Blume–Capel model on the fcc lattice, with J₁, J₂, J₃, J₄, h and D

The infinite fcc lattice consists of the integer points (x, y, z) with x + y + z even, with metric R² = x² + y² + z². Each site has a spin S = 0 or ±1, and H = Σ J SᵢSⱼ + Σ D Sᵢ² − Σ h Sᵢ, counting each pair once, with couplings labelled by symmetry class.

class | R² | example | pairs per site
1 | 2 | (0,0,0) to (1,1,0) | 6
2 | 4 | (0,0,0) to (2,0,0) | 3
3 | 6 | (0,0,0) to (2,1,1) | 12
4 | 8 | (0,0,0) to (2,2,0) | 6

Bound the ground-state energy per site, E₀, for (J₁, J₂, J₃, J₄, h, D) = (−8, 4, 1, 1, 15, 34), (4, 2, 3, 1, 50, 19) and (4, 1, 1, 4, 2, 1).

With spatial averages M = ⟨S⟩, Q = ⟨S²⟩ and C = ⟨SᵢSⱼ⟩, the energy per site is E = 6J₁C₁ + 3J₂C₂ + 12J₃C₃ + 6J₄C₄ − hM + DQ. An inequality that holds in every state of a small cluster can be averaged over all the cluster's symmetry images. That makes it a linear constraint on these moments in any configuration, periodic or not. Below, a, b, c, … are the values on a cluster's sites, in order, and brackets give the classes of their pairs. Each step adds a constraint that the last optimum violates, and minimizes E again. The steps were picked from a wider search, with the final certificate known.

For (−8, 4, 1, 1, 15, 34), E = −15M + 34Q − 48C₁ + 12C₂ + 12C₃ + 6C₄. Term by term, E ≥ −93 at the moments (M, Q, C₁, C₂, C₃, C₄) = (1, 0, 1, −1, −1, −1).
On the site a (0,0,0), the integer N = a has ⟨N⟩ = M and ⟨N²⟩ = Q, so N(N−1) ≥ 0 gives L₁ = −M + Q ≥ 0. It was −1 at the last optimum; now linear programming gives E ≥ −78 at (0, 0, 1, −1, −1, −1).
On (0,0,0), (1,1,0) [in class 1], (b−a)(b−a−1) ≥ 0 gives L₂ = Q − C₁ ≥ 0. It was −1; now E ≥ −59 at (1, 1, 1, −1, −1, −1).
On (0,0,0), (2,1,1) [in class 3], (a+b)(a+b−1) ≥ 0 gives L₃ = −M + Q + C₃ ≥ 0. It was −1; now E ≥ −47 at (1, 1, 1, −1, 0, −1).
On (0,0,0), (2,0,0) [in class 2], (a+b)(a+b−1) ≥ 0 gives L₄ = −M + Q + C₂ ≥ 0. It was −1; now E ≥ −44 at (0, 1, 1, −1, −1, −1).
On the triangle a (0,0,0), b (1,1,0), c (−1,0,1) [ab, ac in class 1; bc in 3], (b+c−a)(b+c−a−1) ≥ 0 gives L₅ = −M + 3Q − 4C₁ + 2C₃ ≥ 0. It was −3; now E ≥ −26 at (0, 1, 1, −1, 1/2, −1).
On (0,0,0), (2,0,0), (1,1,0) [ac, bc in 1; ab in 2], (a+b−c)(a+b−c−1) ≥ 0 gives L₆ = −M + 3Q − 4C₁ + 2C₂ ≥ 0. It was −3; now E ≥ −11 at (1, 1, 1, 1, 1, −1).
On (0,0,0), (1,1,0), (2,2,0) [ab, bc in 1; ac in 4], (a−b+c)(a−b+c−1) ≥ 0 gives L₇ = −M + 3Q − 4C₁ + 2C₄ ≥ 0. It was −4; now E ≥ −8 at (0, 1, 1/4, −1, −1, −1).
On the centred square a (0,0,0), b (2,0,0), c (1,1,0), d (0,2,0), e (2,2,0) [ac, bc, cd, ce in 1; ab, ad, be, de in 2; ae, bd in 4], N = a+b−2c+d+e has ⟨N⟩ = 2M and ⟨N²⟩ = 8Q − 16C₁ + 8C₂ + 4C₄, so N(N−1) ≥ 0 gives L₈ = −M + 4Q − 8C₁ + 4C₂ + 2C₄ ≥ 0. It was −4; now E ≥ −2 at (1, 1, 3/4, 1/2, 1/2, 1/2).
On a (2,1,−1), b (0,0,0), c (1,1,0), d (0,2,0), e (2,1,1) [ac, bc, cd, ce in 1; ae, bd in 2; ab, ad, be, de in 3], N = a+b−2c+d+e has ⟨N⟩ = 2M and ⟨N²⟩ = 8Q − 16C₁ + 4C₂ + 8C₃, so (N−1)(N−2) ≥ 0 gives L₉ = 1 − 3M + 4Q − 8C₁ + 2C₂ + 4C₃ ≥ 0. It was −1; now E ≥ −1 at (1/2, 1/2, 3/8, 1/4, 1/4, 1/4).
The certificate is E + 1 = 4L₁ + 4L₅ + L₆ + L₇ + 2L₈ + L₉, in which no term is negative. From above, a search of periodic cells suggests S = +1 where x + y − z ≡ 0, 2 mod 8; otherwise S = 0 (4-site cell). Per cell SᵢSⱼ sums to 9 over 24, 3 over 12, 12 over 48 and 6 over 24 pairs, which matches the optimum, so E₀ = −1.
Relative to the ordering energy (a uniformly random configuration’s energy minus this one’s), 68/3 + 1 = 71/3, the gap went 389%, 325%, 245%, 194%, 182%, 106%, 42%, 30%, 4.2%, 0, and dropping one constraint reopens it to 2.1% (L₁), 5.6% (L₅), 1.4% (L₆), 4.2% (L₇), 8.5% (L₈) or 4.2% (L₉). As C₃ = 1/4 + L₁ + L₅ − (5/4)L₆ − (3/4)L₇ + (3/4)L₈ − (1/4)L₉, any configuration within ε of E₀ has 1/4 − (5/4)ε ≤ C₃ ≤ 1/4 + (3/8)ε.

For (4, 2, 3, 1, 50, 19), E = −50M + 19Q + 24C₁ + 6C₂ + 36C₃ + 6C₄. With L₁ to L₉, E ≥ −61 at (1, 1, −1, 0, 0, −1).
On the sites of L₂, (a+b)(a+b−1) ≥ 0 gives L₁₀ = −M + Q + C₁ ≥ 0. It was −1; now E ≥ −53 at (0, 1, −1, −1, −1, −1).
On (1,2,−1), (0,0,0), (2,1,1) [all pairs in class 3], (a+b+c−1)(a+b+c−2) ≥ 0 gives L₁₁ = 2 − 9M + 3Q + 6C₃ ≥ 0. It was −1; now E ≥ −287/6 at (−1/6, 5/6, −1, −1, −1, −1).
On a (0,0,0), b (2,2,0), c (1,0,1), d (0,1,1), e (1,1,2) [ac, ad, cd, ce, de in 1; ae, bc, bd, be in 3; ab in 4], N = a+b+c+d+e has ⟨N⟩ = 5M and ⟨N²⟩ = 5Q + 10C₁ + 8C₃ + 2C₄, so (N−1)(N−2) ≥ 0 gives L₁₂ = 2 − 15M + 5Q + 10C₁ + 8C₃ + 2C₄ ≥ 0. It was −34/3; now E ≥ −455/24 at (−1/6, 5/6, −7/48, −1, −1, 19/48).
On a (0,1,−1), b (2,1,−1), c (0,0,0), d (2,2,0), e (1,0,1), f (1,2,1) [ac, bd, ce, df in 1; ab, ef in 2; ad, ae, af, bc, be, bf, cf, de in 3; cd in 4], N = a+b+c+d+e+f has ⟨N⟩ = 6M and ⟨N²⟩ = 6Q + 8C₁ + 4C₂ + 16C₃ + 2C₄, so (N−1)(N−2) ≥ 0 gives L₁₃ = 1 − 9M + 3Q + 4C₁ + 2C₂ + 8C₃ + C₄ ≥ 0. It was −83/16; now E ≥ −121/21 at (1/3, 1/3, 1/7, 5/21, 0, −1/21).
On the tetrahedron a (0,0,0), b (2,0,0), c (0,2,0), d (0,0,2) [ab, ac, ad in 2; bc, bd, cd in 4], N = b+c+d−a has ⟨N⟩ = 2M and ⟨N²⟩ = 4Q − 6C₂ + 6C₄, so N(N−1) ≥ 0 gives L₁₄ = −M + 2Q − 3C₂ + 3C₄ ≥ 0. It was −11/21; now E ≥ −17/3 at (1/3, 1/3, 1/9, 2/9, 0, 1/9).
The certificate is E + 17/3 = (57/22)L₁ + (5/11)L₃ + (7/66)L₁₁ + (12/11)L₁₂ + (36/11)L₁₃ + (2/11)L₁₄. Take S = +1 where z ≡ 0 mod 3; otherwise S = 0 (3-site cell). Per cell SᵢSⱼ sums to 2 over 18, 2 over 9, 0 over 36 and 2 over 18 pairs, which matches the optimum, so E₀ = −17/3.
Relative to the ordering energy, 38/3 + 17/3 = 55/3, the gap went 302%, 258%, 230%, 73%, 0.52%, 0, and dropping one constraint reopens it to 1.3% (L₁), 0.28% (L₃), 0.59% (L₁₁), 20% (L₁₂), 73% (L₁₃) or 0.52% (L₁₄). The simpler choice of S = 0 everywhere has moments (0, 0, 0, 0, 0, 0), so the certificate's nonzero terms are L₁₁ = 2, L₁₂ = 2 and L₁₃ = 1, and it lies (7/66)·2 + (12/11)·2 + (36/11)·1 = 17/3 above the lower bound.

For (4, 1, 1, 4, 2, 1), E = −2M + Q + 24C₁ + 3C₂ + 12C₃ + 24C₄. With L₁ to L₁₄, E ≥ −57 at (−1, 1, −1, −1, −3/4, −1).
On a (0,0,0), b (1,1,0), c (2,2,0), d (2,0,2), e (0,2,2), add these lines, whose means follow the arrows:
  ab + bc → 2C₁
  bd + be → 2C₃
  ac + ad + ae + cd + ce + de → 6C₄
Over 3⁵ states the least sum is −2, so L₁₅ = 1 + C₁ + C₃ + 3C₄ ≥ 0. It was −15/4; now E ≥ −636/23 at (−1, 1, −1, −1, −21/23, 7/23).
On a (1,−1,0), b (0,0,0), c (2,0,0), d (1,1,0), e (0,−1,1), f (1,0,1), g (2,1,1) [ab, ac, ae, af, bd, be, bf, cd, cf, cg, df, dg, ef, fg in 1; ad, bc in 2; ag, bg, ce, de in 3; eg in 4], N = a+b+c+d+e+2f+g has ⟨N⟩ = 8M and ⟨N²⟩ = 10Q + 40C₁ + 4C₂ + 8C₃ + 2C₄, so N(N−1) ≥ 0 gives L₁₆ = −4M + 5Q + 20C₁ + 2C₂ + 4C₃ + C₄ ≥ 0. It was −376/23; now E ≥ −852/59 at (−1, 1, −9/59, −1, −1, 3/59).
On a (0,0,0), b (2,0,0), c (1,1,0), d (0,2,0), e (1,0,1), f (0,1,1), g (0,0,2) [ac, ae, af, bc, be, cd, ce, cf, df, ef, eg, fg in 1; ab, ad, ag in 2; bf, cg, de in 3; bd, bg, dg in 4], N = a+b+c+d+e+f+g has ⟨N⟩ = 7M and ⟨N²⟩ = 7Q + 24C₁ + 6C₂ + 6C₃ + 6C₄, so N(N+1) ≥ 0 gives L₁₇ = 7M + 7Q + 24C₁ + 6C₂ + 6C₃ + 6C₄ ≥ 0. It was −906/59; now E ≥ −35553/3119 at (817/3119, 1, −387/3119, −2302/3119, 253/3119, −995/3119).
On the sites of L₁₇, N = a+b+c+d+e+f+g has ⟨N⟩ = 7M and ⟨N²⟩ = 7Q + 24C₁ + 6C₂ + 6C₃ + 6C₄, so N(N−1) ≥ 0 gives L₁₈ = −7M + 7Q + 24C₁ + 6C₂ + 6C₃ + 6C₄ ≥ 0. It was −11438/3119; now E ≥ −223/20 at (0, 1, −43/260, 37/780, −107/260, −11/78).
On a (2,0,0), b (1,1,0), c (0,2,0), d (1,0,1), e (0,1,1), f (0,0,2), g (2,2,2) [ab, ad, bc, bd, be, ce, de, df, ef in 1; ae, bf, bg, cd, dg, eg in 3; ac, af, ag, cf, cg, fg in 4], N = a+b+c+d+e+f+g has ⟨N⟩ = 7M and ⟨N²⟩ = 7Q + 18C₁ + 12C₃ + 12C₄, so N(N+1) ≥ 0 gives L₁₉ = 7M + 7Q + 18C₁ + 12C₃ + 12C₄ ≥ 0. It was −339/130; now E ≥ −117/11 at (0, 1, −17/66, 2/33, 5/66, −3/11).
The certificate is E + 117/11 = (69/11)L₁₅ + (2/11)L₁₆ + (1/33)L₁₇ + (9/22)L₁₈ + (13/66)L₁₉ + (48/11)(1 − Q). Take S = −1 where 2x + z ≡ 0, 1 mod 4; otherwise S = +1 (4-site cell). Per cell SᵢSⱼ sums to −8 over 24, 4 over 12, 16 over 48 and −8 over 24 pairs, and the moments are (0, 1, −1/3, 1/3, 1/3, −1/3), so −117/11 ≤ E₀ ≤ −10. The gap, (1/33)·1 + (9/22)·1 + (13/66)·1 = 7/11, comes from L₁₇ = 1, L₁₈ = 1 and L₁₉ = 1. The search did not close it.
Relative to the ordering energy, 2/3 + 10 = 32/3, the gap went 441%, 165%, 42%, 13%, 11%, 6.0%, and dropping one constraint widens it to 98% (L₁₅), 7.7% (L₁₆), 8.2% (L₁₇), 13% (L₁₈) or 11% (L₁₉). The simpler choice of S = −1 where z ≡ 0 mod 3; S = +1 for 2; otherwise S = 0 (3-site cell) has moments (0, 2/3, 0, 1/3, −1/3, 0), so the certificate's nonzero terms are L₁₅ = 2/3, L₁₆ = 8/3, L₁₇ = 14/3, L₁₈ = 14/3, L₁₉ = 2/3 and 1 − Q = 1/3, and it lies (69/11)·(2/3) + (2/11)·(8/3) + (1/33)·(14/3) + (9/22)·(14/3) + (13/66)·(2/3) + (48/11)·(1/3) = 274/33 above the lower bound.

The searches whose results were kept took 1 s.